Ground-state bootstrap of a loop of four Josephson junctions

Superconducting islands 1, 2 and 3 and the ground, 0, are joined by the junctions 1–0, 1–2 (area 0.5), 2–3 (area 0.5, two pairs at a time, flux phase π) and 3–0. A junction of the default area, 1, has capacitance C and Josephson energy 15, in units of e²/2C. A further capacitance 2C joins 2–3. H = 4nᵀc⁻¹n + V, where c is the capacitance matrix in units of C, nⱼ = −i ∂/∂φⱼ counts Cooper pairs, with no cut-off, and
  V = −15 cos φ₁ − 15 cos φ₃ − 7.5 cos(φ₁ − φ₂) + 7.5 cos(2φ₂ − 2φ₃).
Bound the ground energy E₀ on both sides.

Bounds are rounded outwards (lower ones down, upper ones up). Gaps and growth factors come from the printed numbers.

Here c = [1.5, −0.5, 0; −0.5, 3, −2.5; 0, −2.5, 3.5], so the charging energy is (34n₁² + 28n₁n₂ + 20n₁n₃ + 42n₂² + 60n₂n₃ + 34n₃²)/11. The ground state is invariant under (φ₁, φ₂, φ₃) → (−φ₁, −φ₂, −φ₃). For an angle θ, write i[H, θ] = 2κm with [θ, m] = i, and V′ = i[m, V]. The stationarity of m sin tθ is the recursion 2κt⟨m cos tθ m⟩ = ⟨V′ sin tθ⟩ − ½κt³⟨cos tθ⟩. For instance, at t = 1:
  θ = φ₁: κ = 34/11, m = (17n₁ + 7n₂ + 5n₃)/17, V′ = (255 sin φ₁ + 75 sin φ₃ + 75 sin(φ₁ − φ₂) − 30 sin(2φ₂ − 2φ₃))/17
    ⟨m cos θ m⟩ = (2805 − 578⟨cos φ₁⟩ + 825⟨cos φ₂⟩ − 2805⟨cos 2φ₁⟩ − 825⟨cos(φ₁ + φ₃)⟩ + 825⟨cos(φ₁ − φ₃)⟩ − 825⟨cos(2φ₁ − φ₂)⟩ + 330⟨cos(φ₁ + 2φ₂ − 2φ₃)⟩ − 330⟨cos(φ₁ − 2φ₂ + 2φ₃)⟩)/2312
  θ = φ₁ − φ₂: κ = 48/11, m = (5n₁ − 7n₂ − 5n₃)/12, V′ = 6.25 sin φ₁ − 6.25 sin φ₃ + 7.5 sin(φ₁ − φ₂) + 2.5 sin(2φ₂ − 2φ₃)
    ⟨m cos θ m⟩ = (330 + 275⟨cos φ₂⟩ − 192⟨cos(φ₁ − φ₂)⟩ − 275⟨cos(2φ₁ − φ₂)⟩ + 275⟨cos(φ₁ − φ₂ + φ₃)⟩ − 275⟨cos(φ₁ − φ₂ − φ₃)⟩ − 330⟨cos(2φ₁ − 2φ₂)⟩ − 110⟨cos(φ₁ + φ₂ − 2φ₃)⟩ + 110⟨cos(φ₁ − 3φ₂ + 2φ₃)⟩)/768

For a real periodic F, H is the local energy ε = (H exp F)/exp F plus a positive form in the operators ∂ⱼ − ∂ⱼF. Take
  F = 1.3 cos φ₁ + 1.3 cos φ₃ + 0.6 cos(φ₁ − φ₂) − 0.6 cos(2φ₂ − 2φ₃)
  ∂₁F = −1.3 sin φ₁ − 0.6 sin(φ₁ − φ₂)
  ∂₂F = 0.6 sin(φ₁ − φ₂) + 1.2 sin(2φ₂ − 2φ₃)
  ∂₃F = −1.3 sin φ₃ − 1.2 sin(2φ₂ − 2φ₃)
  ε = (−7762 − 12080 cos φ₁ − 1560 cos φ₂ − 12080 cos φ₃ + 2873 cos 2φ₁ + 1690 cos(φ₁ + φ₃) − 1690 cos(φ₁ − φ₃) − 5370 cos(φ₁ − φ₂) + 2873 cos 2φ₃ + 1560 cos(2φ₁ − φ₂) − 1560 cos(φ₁ − φ₂ + φ₃) + 1560 cos(φ₁ − φ₂ − φ₃) + 624 cos(2φ₂ − φ₃) + 864 cos(2φ₁ − 2φ₂) + 576 cos(φ₁ + φ₂ − 2φ₃) + 4410 cos(2φ₂ − 2φ₃) − 624 cos(φ₁ + 2φ₂ − 2φ₃) + 624 cos(φ₁ − 2φ₂ + 2φ₃) − 624 cos(2φ₂ − 3φ₃) − 576 cos(φ₁ − 3φ₂ + 2φ₃) + 1152 cos(4φ₂ − 4φ₃))/1100
A sum of squares proves ε ≥ −29, so E₀ ≥ −29.

At level L, an operator O combines products of up to L of V's exponentials, and of up to L − 1 with one nⱼ. Every state has ⟨O†O⟩ ≥ 0, and the ground state is stationary and has ⟨O†[H, O]⟩ ≥ 0 too. The least and greatest ⟨H⟩ that they allow bound E₀, by exactly checked semidefinite duals. The gap is from the lower bound to the best trial energy, relative to the zero-point energy, E₀ − min V ≈ 14.2.

L | operators | lower, from ⟨O†O⟩ alone | lower | upper | gap | seconds
1 | 12 | −31.4 | −31.1 | none | 0.30 | 0.1
2 | 68 | −26.93 | −26.863 | −21.3 | 0.0039 | 11

Trial states give E₀ ≤ −23.3 (a product state) and E₀ ≤ −26.808 (all |nⱼ| ≤ 13). With constraints left out at level 2:

restriction | lower | distance from the best trial energy grows by
⟨O†[H, O]⟩ ≥ 0 only at level 1, stationarity kept | −26.92 | ×2.0
no new operator uses φ₁ − φ₂ | −28.2 | ×25
no new operator uses φ₃ | −27.68 | ×16

The constraints bound other means too. The last two columns are uncertified.

mean of | certified at level 2, with ⟨H⟩ ≤ the trial energy | an optimum of ⟨O†O⟩ ≥ 0 at level 1 | product state
cos φ₁ | [0.803, 0.815] | 0.86 | 0.85
cos(φ₁ − φ₂) | [0.566, 0.602] | 0.80 | 0.50
cos(2φ₂ − 2φ₃) | [−0.649, −0.558] | −0.72 | −0.0100
cos φ₃ | [0.803, 0.815] | 0.86 | 0.84

The harmonic approximation min V + ½Σω, with min V ≈ −40.988 and ω ≈ 9.51, 10.13, 10.64, gives −25.848, which is provably too high.